Moment hierarchy for the spin-3/2 Heisenberg model on the honeycomb lattice with centred hexagons, J = (1, 0.5)

Spins 3/2 sit on the infinite honeycomb lattice with centred hexagons. Its 2D cell has three sites (A1, A2, B), and A2(0,1) is A2 shifted by (0,1) cells. Each cell's nine bonds form two symmetry classes:
class 1, J₁ = 1: A1–A2, A1–A2(0,1), A1–A2(−1,1) (making a connected net)
class 2, J₂ = 0.5: A1–B, A1–B(−1,0), A1–B(−1,1), A2–B, A2–B(−1,0), A2–B(0,−1) (spokes, making a connected net)
H = Σ J Sᵢ·Sⱼ counts each bond once, with ħ = 1. Bound the ground-state energy per site, e.

Bounds and proved ranges are rounded outwards (lower ends down, upper ends up), and a tiny safety margin can shift even round values. Gaps and percentages come from the printed numbers.

Let c₁, c₂ be the means of ⟨S·S⟩ over each class. Then e = c₁ + c₂. Squares give a first bound. Their four-spin terms cancel by S×S = iS, and an unbonded pair is given its extreme S·S.
Let S be A1's spin, and L₁ the sum over A2, A2(0,1), A2(−1,1) and L₂ the sum over B, B(−1,0), B(−1,1). For U = −6.26 S − 1.5 L₁ − 0.97 L₂ + iS×(L₁ + 0.64 L₂) and V = 9.39 + S·(L₁ + 0.64 L₂),
  0 ≤ U†·U + V² = 235.1256 + 46.08 S·L₁ + 30.5252 S·L₂ + 6L₁² + 7.71 L₁·L₂ + 2.4769 L₂².
On average S·L₁ = 3c₁, S·L₂ = 3c₂, L₁² ≤ 24.75, L₁·L₂ ≤ 6.75 + 6c₂ and L₂² ≤ 24.75, so 138.24 c₁ + 137.8356 c₂ ≥ −496.971375.
Multiplying by 0.007234 gives e ≥ −3.5951 + R, with the remainder R = −0.00003 c₁ + 0.0029 c₂ (rounded away from zero). Since c₁ ≤ 9/4 and c₂ ≥ −15/4, R ≥ −0.01095. So e ≥ −3.6061.

Any state bounds e from above. These repeat a unit along the given cell vectors, perhaps with commuting or disjoint gates on top, so that interval arithmetic can evaluate them on the infinite lattice.
optimized unit | repeated by | e ≤
three unentangled spins | (1,0) (0,1) | −2.5312
three spins with 9 commuting gates exp(−iθSᶻSᶻ), one a bond, in local axes | (1,0) (0,1) | −2.8158
one 8-site and one 1-site cluster | (1,1) (1,−2) | −2.7348
one 8-site and one 1-site cluster joined by three 2-site gates | (1,1) (1,−2) | −2.8305

The matrix ⟨P†Q⟩ over any list of operators is positive semidefinite in every state. A ground state averaged over symmetries keeps its energy, so entries can be equated under translations and 12 point operations, and many vanish or coincide by spin symmetries and time reversal. Optimizing over the remaining entries, or moments, is a semidefinite program, whose dual certificate is verified in interval arithmetic. Lists are centred on A1 and B, with 1 included, and reach is the sum of an operator's sites' distances from the centre, in bonds. For example, with A1, A2, B as sites 0 to 2, the matrix's real part, summed over components, includes
P \ Q | S₀ | S₁ | S₂ | iS₀×S₁ | iS₀×S₂
S₀ | 15/4 | c₁ | c₂ | −c₁ | −c₂
S₁ | c₁ | 15/4 | c₂ | c₁ | 0
S₂ | c₂ | c₂ | 15/4 | 0 | c₂
iS₀×S₁ | −c₁ | c₁ | 0 | 225/16 − c₁ − ⟨(S₀·S₁)²⟩ | (15/4)c₂ − Re⟨(S₀·S₁)(S₀·S₂)⟩
iS₀×S₂ | −c₂ | 0 | c₂ | (15/4)c₂ − Re⟨(S₀·S₁)(S₀·S₂)⟩ | 225/16 − c₂ − ⟨(S₀·S₂)²⟩

rung | operators added (how many at each centre) | moments | e ≥ | relative gap to −2.8305 | uncertified c₁, c₂ | seconds
1 | Sᵢ to reach 1 (7+7) | 6 | −4.2188 | 49% | −3.28, −0.94 | <0.1
2 | Sᵢ to reach 4 (61+61) | 48 | −4.2188 | 49% | −3.28, −0.94 | <0.1
3 | Sᵢ·Sⱼ on bonds to reach 6 (90+90) | 192 | −4.2188 | 49% | −3.28, −0.94 | 0.2
4 | Sᵢ×Sⱼ on bonds to reach 6 (90+90) | 460 | −3.0516 | 7.8% | −2.27, −0.78 | 0.8
5 | rank-2 SᵢSⱼ on bonds to reach 6 (90+90) | 460 | −3.0516 | 7.8% | −2.27, −0.78 | 0.9
6 | products of spins two steps apart to reach 2 (63+63) | 1015 | −2.9689 | 4.9% | −2.25, −0.71 | 2
7 | three-spin products to reach 2 (60+60) | 1396 | −2.9539 | 4.4% | −2.26, −0.70 | 3
8 | Sᵢ to reach 6 (127+127); Sᵢ×Sⱼ on bonds to reach 8 (156+156); products of spins two steps apart to reach 4 (261+261); three-spin products to reach 3 (156+156) | 4382 | −2.9326 | 3.6% | −2.25, −0.69 | 42
Rank 2 is the symmetric traceless part of the tensor product, and pairs two steps apart get all three products. Three-spin products live on connected triples, as Sᵢ(Sⱼ·Sₖ) and Sᵢ·(Sⱼ×Sₖ). The levels of a three-arm star require 3c₁ ≥ −8.25, but rungs 1, 2 and 3 have −9.84, −9.84 and −9.84. Rung 4 has −6.81.

Starting from rung 7's −2.9539, each group of operators is either dropped or extended by one shell, and the extensions' gains were used to choose rung 8:
operators | e ≥ if dropped | next reach (how many) | moments | e ≥ if extended
Sᵢ | −3.0215 | 5 (91+91) | 1678 | −2.9513
Sᵢ·Sⱼ on bonds | −2.9787 | 7 (132+132) | 1543 | −2.9532
Sᵢ×Sⱼ on bonds | −3.0326 | 7 (132+132) | 1687 | −2.9495
rank-2 SᵢSⱼ on bonds | −2.9539 | 7 (132+132) | 1834 | −2.9539
products of spins two steps apart | −2.9701 | 3 (135+135) | 1719 | −2.9506
three-spin products | −2.9689 | 3 (156+156) | 2236 | −2.9455
Dropping Sᵢ×Sⱼ on bonds costs most, 0.0787 or 64% of that rung's gap. Of the extensions that were run, that of three-spin products gains most, 0.0084 or 6.8% of that rung's gap.

Rung 8 raises the −3.6061 worked out above to −2.9326, with a separate certificate that isn't printed. So −2.9326 ≤ e ≤ −2.8305, which is 0.2993 to 0.4014 below the unentangled state's −2.5312. Diagonalizing 9 sites with periods (1,1) (1,−2) gives an uncertified −3.0278, which the lower bound rules out for the infinite lattice. Minimizing and maximizing a mean under rung 7 and e ≤ −2.8305 bounds it too.
symmetry-averaged mean | rung 8, uncertified | best trial state | proved range
c₁ | −2.248 | −2.278 | −2.553 to −1.718
c₂ | −0.685 | −0.553 | −1.113 to −0.278
S·S on A1–A1(1,0) (2 steps) | 1.959 | not run | 1.353 to 2.222
S·S on A1–A2(1,0) (2 steps) | −1.625 | not run | −2.213 to −0.662
S·S on A1–A2(0,−1) (3 steps) | −1.636 | not run | −2.222 to −0.566 (valid, but the solve stopped short)
S·S on A1–B(1,0) (3 steps) | −0.526 | not run | −1.018 to 0.302
S·S on A1–A1(2,0) (4 steps) | 1.819 | not run | not run

At other values of the spin S, rung 7 and a state with commuting gates, its repeating unit and angles chosen afresh for each row, give these bounds, beside the rung's uncertified means, all divided by S²:
S | e/S² ≥ | e/S² ≤ | relative gap | c₁ | c₂ | S·S on A1–A1(1,0)
1/2 | −1.7335 | −1.5209 | 14% | −1.29 | −0.44 | 0.71
1 | −1.4173 | −1.3167 | 7.6% | −1.07 | −0.34 | 0.82
2 | −1.2629 | −1.2193 | 3.6% | −0.97 | −0.29 | 0.91
5/2 | −1.2337 | −1.2001 | 2.8% | −0.95 | −0.28 | 0.93
3 | −1.2146 | −1.1874 | 2.3% | −0.94 | −0.28 | 0.94